Bounds on the pair-binding energy of an 11-site piece of the triangular lattice in the attractive Hubbard model

The sites, with one orbital each, lie on a triangular grid:

   1
 2   3   4       5
       6   7   8   9
        10  11

The 17 nearest-neighbour bonds are 1–2–3–4, 6–7–8–9, 10–11, 1–3, 3–6, 4–6, 4–7, 5–8, 5–9, 6–10, 7–10, 7–11 and 8–11. The Hamiltonian is H = −t Σ hᵢⱼ + U Σ nᵢ↑nᵢ↓, where hᵢⱼ = Σσ (c†ᵢσ cⱼσ + h.c.) hops along a bond. Here t = 1 and U = −4, so energies are in units of t.

E(N) is the lowest energy of this finite lattice model with N electrons and any spin. We bound Δ = E(6) + E(4) − 2E(5).

Bounds are rounded outwards (lower ones down, upper ones up). Differences and percentages come from the printed numbers.

The one-electron levels are −3.513, −2.383, −1.726, −0.765, 0.186, 1 (three times), 1.247, 1.897 and 2.057, so five free electrons leave an open shell, with one in the orbital at −1.726. Site by site, the frontier orbital is (0.36, 0.36, 0.26, −0.08, 0.44, −0.19, −0.21, 0.32, 0.44, −0.30, −0.11) at −1.726.

energy | N = 4 | N = 5 | N = 6 | second difference
free electrons | −11.792 | −13.518 | −15.244 | 0.000
least interaction energy | −8 | −8 | −12 | −4
best determinant found (upper bounds) | −13.683 | −16.011 | −18.891 | −0.552
Lanczos vector (upper bounds) | −14.525 | −16.904 | −20.319 | −1.036

The Lanczos vectors have spins 0, 1/2 and 0. To prove Δ < 0, a lower bound on E(5) must exceed the mean of its neighbours' upper bounds, −17.422. For each N we minimize ⟨H⟩ over moments for which ⟨A†B⟩ is a positive semidefinite matrix and ⟨A†(Σnᵢ − N)⟩ = 0, averaging over the four permutations of the sites that preserve H, and verify the dual solution in interval arithmetic. For N = 5 every multiplet has a member with total Sᶻ = ½, so that is fixed too. Rung 0 draws A and B from 1, cᵢσ, nᵢ, nᵢ↑nᵢ↓, cᵢ↑cᵢ↓ and the spins Sᵢ, and each later rung adds a family, all together with adjoints, spin-rotated images and i ↔ j.

rung | added | most moments | seconds | E(4) ≥ | E(5) ≥ | E(6) ≥ | Δ ≥ | Δ ≤
0 | – | 515 | 0.3 | −19.792 | −21.518 | −27.244 | −13.228 | 8.192
1 | nᵢ↓cᵢ↑ on the 11 sites | 739 | 0.5 | −15.124 | −17.754 | −20.911 | −2.227 | 0.664
2 | c†ⱼ↓cᵢ↑cᵢ↓ on the 17 bonds | 2163 | 5.2 | −14.989 | −17.478 | −20.781 | −1.962 | 0.112
3 | nᵢcⱼ↑ on the 17 bonds | 4427 | 34 | −14.654 | −17.067 | −20.477 | −1.323 | −0.710

Rung 3 is the first to prove Δ < 0, so no chemical potential makes N = 5 the ground state. Moving one electron between two separate copies that hold 5 each lowers their total energy by 0.710 to 1.323. Rung 3 shows that the determinants' −0.552 is too high. The last brackets on the three energies are 0.129, 0.163 and 0.158 wide, which makes that on Δ 0.613 wide, or 59% of the trial states' |Δ|.

Rung 2 gives these bounds when it is told less about the sector. With only the mean number fixed, it admits an equal mixture of 4 and 6 electrons, so no list of operators could prove Δ < 0.

rung 2 with | E(4) ≥ | E(5) ≥ | E(6) ≥ | Δ ≥ | Δ ≤
no condition on Sᶻ | −14.989 | −18.010 | −20.781 | −1.962 | 1.176
only ⟨Σnᵢ⟩ = N | −14.989 | −18.010 | −20.781 | −1.962 | 1.176

These are some of the last rung's uncertified moments, with the symmetry-averaged trial states' in brackets.

moment | N = 4 | N = 5 | N = 6
⟨n₁⟩ | 0.217 (0.229) | 0.336 (0.333) | 0.481 (0.485)
⟨n₃⟩ | 0.702 (0.768) | 0.772 (0.813) | 0.846 (0.871)
⟨n₄⟩ | 0.318 (0.311) | 0.336 (0.314) | 0.326 (0.281)
⟨n₅⟩ | 0.159 (0.131) | 0.349 (0.358) | 0.553 (0.588)
⟨n₆⟩ | 0.463 (0.438) | 0.506 (0.482) | 0.523 (0.487)
⟨n₇⟩ | 0.605 (0.617) | 0.602 (0.611) | 0.671 (0.705)
⟨n₈⟩ | 0.569 (0.550) | 0.755 (0.789) | 0.792 (0.784)
Σ⟨nᵢ↑nᵢ↓⟩ | 1.040 (1.004) | 1.216 (1.149) | 1.768 (1.721)

Around other electron numbers, rung 2 gives:

N | E(N) ≥ | E(N) ≤ | Δ ≥ | trial Δ | Δ ≤
2 | −8.235 | −8.061 | – | – | –
3 | −11.136 | −10.770 | −1.684 | −1.046 | −0.314
4 | −14.989 | −14.525 | 0.436 | 1.376 | 2.304
5 | −17.478 | −16.904 | −1.962 | −1.036 | 0.112
6 | −20.781 | −20.319 | 0.459 | 1.656 | 2.580
7 | −22.701 | −22.078 | −2.213 | −1.113 | 0.133
8 | −25.588 | −24.950 | 0.261 | 1.771 | 3.047
9 | −26.938 | −26.051 | – | – | –